Hydrogen in a hard sphere with an electric field

In atomic units and without spin, H = ½p² − 1/r + 0.2z in the continuum ball r < 3, with ψ = 0 at its wall. Enclose E, the lowest level with L_z = 2. Levels are counted within that sector.

Bounds are rounded outwards (lower ones and floors down, upper ones up). Gaps come from the printed numbers.

Split off U = 0.2z, which is at least −0.6 in the ball. The rest separates, and local energies bound its first levels:
level | orbital | at least | with U = −0.6
1 | 3d | 1.292 | 0.692
2 | 4f | 2.203 | 1.603
3 | 5g | 3.237 | 2.637

Try f = r²(3 − r)Y(2, 2), where Y(ℓ, m) are normalized spherical harmonics with Condon–Shortley signs.
  zY(2, 2) = r[(√7/7)Y(3, 2)], and ⟨r⟩ = 21/10.
With ⟨½p²⟩ = 2 and ⟨1/r⟩ = 1/2, E ≤ 2 − 0.5 ≤ 1.500, and the variance is 1.776. Temple's bound E ≥ ⟨H⟩ − variance/(ρ − ⟨H⟩) needs a floor ρ under level 2 but above ⟨H⟩, and 1.603 is one.

To raise it, replace U by sU − 0.6(1 − s), so that every level rises with s. A floor ρ for one level then stays valid at larger s. There, each negative root of (H − ρ)v = μ(H − ρ)²v in a basis gives a floor ρ + 1/μ for one of the levels below (Lehmann). With 105 polynomials, and each s chosen beforehand from their Ritz values:
s | floor used | new floors, from level 1 | seconds, given the matrices
1 | 2.637 for level 3 | 1.269, 2.194 | 0.004
With ρ = 2.194 as the floor for level 2, the single function f gives about 1.5000 − 1.776/0.694, so E ≥ −1.1.

Lehmann's lower bound is Temple's for the best mixture. Here it and Ritz's upper bound use polynomials in r, x, y and z that vanish at the wall, and Δ ≈ 0.925 is the distance to level 2.
degree | functions | Lehmann from 1.603 | Lehmann from 2.194 | Ritz | gap/Δ | seconds, given the matrices
3 | 1 | −16 | −1.1 | 1.6 | 2.9 | 0.003
4 | 3 | 1.205 | 1.261 | 1.278 | 0.018 | 0.003
5 | 6 | 1.247 | 1.2627 | 1.2700 | 0.0079 | 0.004
6 | 10 | 1.2681 | 1.26919 | 1.26931 | 1.3e-4 | 0.003
7 | 15 | 1.269230 | 1.269272 | 1.269285 | 1.4e-5 | 0.004
9 | 28 | 1.269283661 | 1.269283692 | 1.269283709 | 1.8e-8 | 0.004

The best function has ⟨z⟩ ≈ −0.234 (f has 0), and its largest weights are 0.9747 on Y(2, 2), 0.0250 on Y(3, 2), 2.1e-4 on Y(4, 2) and 8.8e-7 on Y(5, 2) (uncertified).

Scaling the applied field:
factor | steps in s | level 2's floor before | after | lower | upper
0.1 | 0 | 2.143 | 2.143 | 1.29256 | 1.29257
0.3 | 1 | 2.023 | 2.202 | 1.29067 | 1.29068
0.7 | 1 | 1.783 | 2.198 | 1.28124 | 1.28125
1 | 1 | 1.603 | 2.194 | 1.26928 | 1.26929
1.3 | 1 | 1.423 | 2.187 | 1.25321 | 1.25322